A particle in a wavy disc with the harmonics 3, 4 and 6

A hard wall follows (ρ cos t, ρ sin t), with ρ = 1 + 0.1 cos 3t − 0.05 cos 4t − 0.05 cos 6t. Bound the lowest eigenvalue λ of the continuum −∇² inside.

Bounds, including those on the sums u and v, are rounded outwards (lower ones down, upper ones up). Percentages come from the printed bounds.

The area is 1.0075π, so Faber–Krahn gives λ ≥ 5.740. In polar coordinates, these two sums solve −∇²ψ = k²ψ exactly, for k = 2.39 and 2.55:

u = J₀(2.39r) + 0.01 J₂(2.39r) cos 2θ + 0.64 J₃(2.39r) cos 3θ − 0.9 J₄(2.39r) cos 4θ − 0.46 J₅(2.39r) cos 5θ − 20 J₆(2.39r) cos 6θ
v = J₀(2.55r) + 0.08 J₁(2.55r) cos θ − 0.06 J₂(2.55r) cos 2θ + 0.76 J₃(2.55r) cos 3θ − 0.65 J₄(2.55r) cos 4θ − 0.17 J₅(2.55r) cos 5θ − 13 J₆(2.55r) cos 6θ

Along the part of the wall that symmetry doesn't repeat, with each term rounded to three decimals and left out if that gives zero:

t | r | u on the wall | v on the wall
0° | 1.000 | 0.008 + 0.004 + 0.126 − 0.057 − 0.007 − 0.066 = 0.008 | −0.073 + 0.039 − 0.027 + 0.172 − 0.051 − 0.004 − 0.061 = −0.005
15° | 1.046 | −0.048 + 0.004 + 0.098 − 0.033 − 0.002 = 0.019 | −0.128 + 0.035 − 0.024 + 0.133 − 0.030 − 0.001 = −0.015
30° | 1.075 | −0.082 + 0.002 + 0.036 + 0.009 + 0.098 = 0.063 | −0.160 + 0.030 − 0.014 + 0.032 + 0.004 + 0.091 = −0.017
45° | 0.979 | 0.034 − 0.085 + 0.053 + 0.005 = 0.007 | −0.047 + 0.028 − 0.116 + 0.048 + 0.002 = −0.085
60° | 0.875 | 0.172 − 0.002 − 0.092 + 0.018 − 0.002 − 0.031 = 0.063 | 0.093 + 0.022 + 0.012 − 0.128 + 0.016 − 0.001 − 0.029 = −0.015
75° | 0.904 | 0.132 − 0.003 − 0.070 − 0.020 − 0.004 = 0.035 | 0.052 + 0.011 + 0.022 − 0.097 − 0.018 − 0.002 = −0.032
90° | 1.000 | 0.008 − 0.004 − 0.057 + 0.066 = 0.013 | −0.073 + 0.027 − 0.051 + 0.061 = −0.036
105° | 1.046 | −0.048 − 0.004 + 0.098 − 0.033 + 0.009 = 0.022 | −0.128 − 0.009 + 0.024 + 0.133 − 0.030 + 0.004 = −0.006
120° | 1.075 | −0.082 − 0.002 + 0.147 + 0.036 + 0.005 − 0.098 = 0.006 | −0.160 − 0.017 + 0.014 + 0.199 + 0.032 + 0.002 − 0.091 = −0.021
135° | 1.121 | −0.133 + 0.113 + 0.083 − 0.009 = 0.054 | −0.208 − 0.022 + 0.152 + 0.074 − 0.004 = −0.008
150° | 1.075 | −0.082 + 0.002 + 0.036 − 0.009 + 0.098 = 0.045 | −0.160 − 0.030 − 0.014 + 0.032 − 0.004 + 0.091 = −0.085
165° | 0.904 | 0.132 + 0.003 − 0.070 − 0.020 + 0.001 = 0.046 | 0.052 − 0.042 − 0.022 − 0.097 − 0.018 + 0.001 = −0.126
180° | 0.800 | 0.275 + 0.003 − 0.074 − 0.026 + 0.003 − 0.019 = 0.162 | 0.201 − 0.046 − 0.022 − 0.103 − 0.024 + 0.001 − 0.018 = −0.011

A fine grid with a bound on the second derivative proves u ≥ 0.0055 and v ≤ −0.0045 on the whole wall. As v(0) = 1, a nodal domain of v lies inside, so λ ≤ 2.55² = 6.5025. If u were negative somewhere inside, that nodal domain would have the level 2.39², and so by Faber–Krahn an area of at least 1.012π. The area 1.0075π is too small. So u is positive, and by Barta λ ≥ 2.39² = 5.7121, which falls short of the first bound. Linear programs for the coefficients, which must leave a margin for the gaps in the grid, give:

highest order | lower | upper | gap/upper | time
0 | 4.58 | 9.04 | 49% | 0.2 s
1 | 4.75 | 8.05 | 41% | 0.4 s
2 | 4.88 | 7.95 | 39% | 0.3 s
4 | 5.28 | 6.89 | 23% | 0.4 s
7 | 5.78 | 6.44 | 10% | 0.6 s
11 | 5.91 | 6.31 | 6.3% | 0.8 s
17 | 6.02 | 6.20 | 2.9% | 1.2 s

The best lower bound, 6.02, beats Faber–Krahn by 4.9%.